The magnetization curve of a spin-½ Heisenberg strip with two sites, one triangle and one square per cell

Each cell n ∈ ℤ has spins aₙ and bₙ of length ½ (ħ = 1), and

H = H₀ − h Sᶻ_total, with H₀ = Σₙ [aₙ·bₙ + bₙ·aₙ₊₂ + aₙ·aₙ₊₁ + bₙ·bₙ₊₂].

Bound M, the ground state's Sᶻ per cell, for h ≥ 0.

Bounds on energies, M and h are rounded outwards (lower ones down, upper ones up). Widths come from the printed bounds.

Let e(h) be the ground-state energy per cell. At h = 2.1, the translates of

K = 0.04 a₂·b₂ + 0.96 a₃·b₃ + 0.96 b₁·a₃ + 0.04 b₂·a₄ + 0.5 a₂·a₃ + 0.5 a₃·a₄ + b₁·b₃ − 0.28 aᶻ₂ − 1.54 aᶻ₃ − 0.28 aᶻ₄ − 1.04 bᶻ₁ − 0.02 bᶻ₂ − 1.04 bᶻ₃

add up to H. The lowest sectors of K begin at −1.540 for total Sᶻ = −1 (15 states), −1.641 for 0 (20), −1.6694 for 1 (15) and −1.655 for 2 (6). So e(2.1) ≥ −1.670.

Below, L ≤ e comes in the same way from clusters of up to nine spins, with the best added operator that cancels between translates. These are separate certificates, which are not printed, and L(2.1) = −1.549 improves on the bound from K. A matrix-product state with ⟨H₀⟩ ≤ ε and magnetization m (both rounded safely) gives e ≤ U = ε − hm, rounded up. Reversing all spins shows that M ≥ 0 for h > 0. A ground state at h is a trial state at h′, so (h′ − h)M ≤ U(h) − L(h′), and the best h′ on each side gives the last column. A cluster certificate proves M = 1 for h > 3.415.

h | ε | m | U | L | proved M
0 | −0.9887 | 0 | −0.9887 | −1.065 | within ±0.19
0.3 | −0.9687 | 0.084 | −0.9939 | −1.075 | 0 to 0.27
0.6 | −0.9284 | 0.1735 | −1.0325 | −1.105 | 0 to 0.32
0.9 | −0.8783 | 0.25 | −1.1033 | −1.154 | 0.04 to 0.36
1.2 | −0.8783 | 0.25 | −1.1783 | −1.228 | 0.12 to 0.42
1.5 | −0.7923 | 0.3154 | −1.2654 | −1.319 | 0.18 to 0.48
1.8 | −0.6561 | 0.3952 | −1.3674 | −1.426 | 0.23 to 0.55
2.1 | −0.4489 | 0.5 | −1.4989 | −1.549 | 0.30 to 0.63
2.4 | −0.2254 | 0.5962 | −1.6562 | −1.693 | 0.38 to 0.72
2.7 | 0.0143 | 0.6918 | −1.8535 | −1.873 | 0.53 to 0.78
3 | 0.1955 | 0.7553 | −2.0704 | −2.087 | 0.65 to 0.85
3.3 | 0.5293 | 0.8606 | −2.3106 | −2.324 | 0.74 to 0.97
3.6 | 1 | 1 | −2.6 | −2.6 | 1

The trial states stay at m ≈ 1/4 (1/4 of saturation) from h = 0.9 to 1.2, but with U − L up to 0.0507 there, M is held only loosely. The trial state at h = 0.9 has, averaged over n, ⟨aᶻₙ⟩ = 0.060, ⟨bᶻₙ⟩ = 0.190, ⟨aₙ·bₙ⟩ = −0.220, ⟨bₙ·aₙ₊₂⟩ = −0.220, ⟨aₙ·aₙ₊₁⟩ = −0.333 and ⟨bₙ·bₙ₊₂⟩ = −0.106.

At h = 1.2, the rows 0.6 and 2.1 give (−1.105 + 1.1783)/0.6 ≤ M ≤ (−1.1783 + 1.549)/0.9. That interval depends on the cluster (a run of sites in the order a₁, b₁, a₂, …) as follows. The row b₁…a₄ beats the −1.670 of K on the same cluster, because K has only simple weights and no other added operator.

best of up to three clusters of each length, by the sum of both L | L(0.6) | L(2.1) | M(1.2) | width, as a part of saturation | time
b₁…b₃ | −1.50001 | −1.744 | 0 to 0.63 | 63% | 0.1 s
b₁…a₄ | −1.279 | −1.644 | 0 to 0.52 | 52% | 0.2 s
a₁…a₄ | −1.253 | −1.601 | 0 to 0.47 | 47% | 0.3 s
b₁…a₅ | −1.253 | −1.591 | 0 to 0.46 | 46% | 0.6 s
first table (up to 9 spins) | −1.105 | −1.549 | 0.12 to 0.42 | 30% | 5 s

The rounded table can't prove an exactly flat plateau, but it limits how wide one can be. A state of magnetization M has ⟨H₀⟩ ≥ L + hM for every row of the first table. To be a ground state it must lie at or below every trial energy, which is possible only between the fields listed here for chosen values of M.

M | ⟨H₀⟩ ≥ | lowest h | highest h
0 | −1.065 | 0 | (−0.8783 + 1.065)/0.25 ≤ 0.75
1/4 | −0.928 | (−0.928 + 0.9687)/(0.25 − 0.084) ≥ 0.24 | (−0.6561 + 0.928)/(0.3952 − 0.25) ≤ 1.88
1/2 | −0.493 | (−0.493 + 0.7923)/(0.5 − 0.3154) ≥ 1.62 | (0.0143 + 0.493)/(0.6918 − 0.5) ≤ 2.65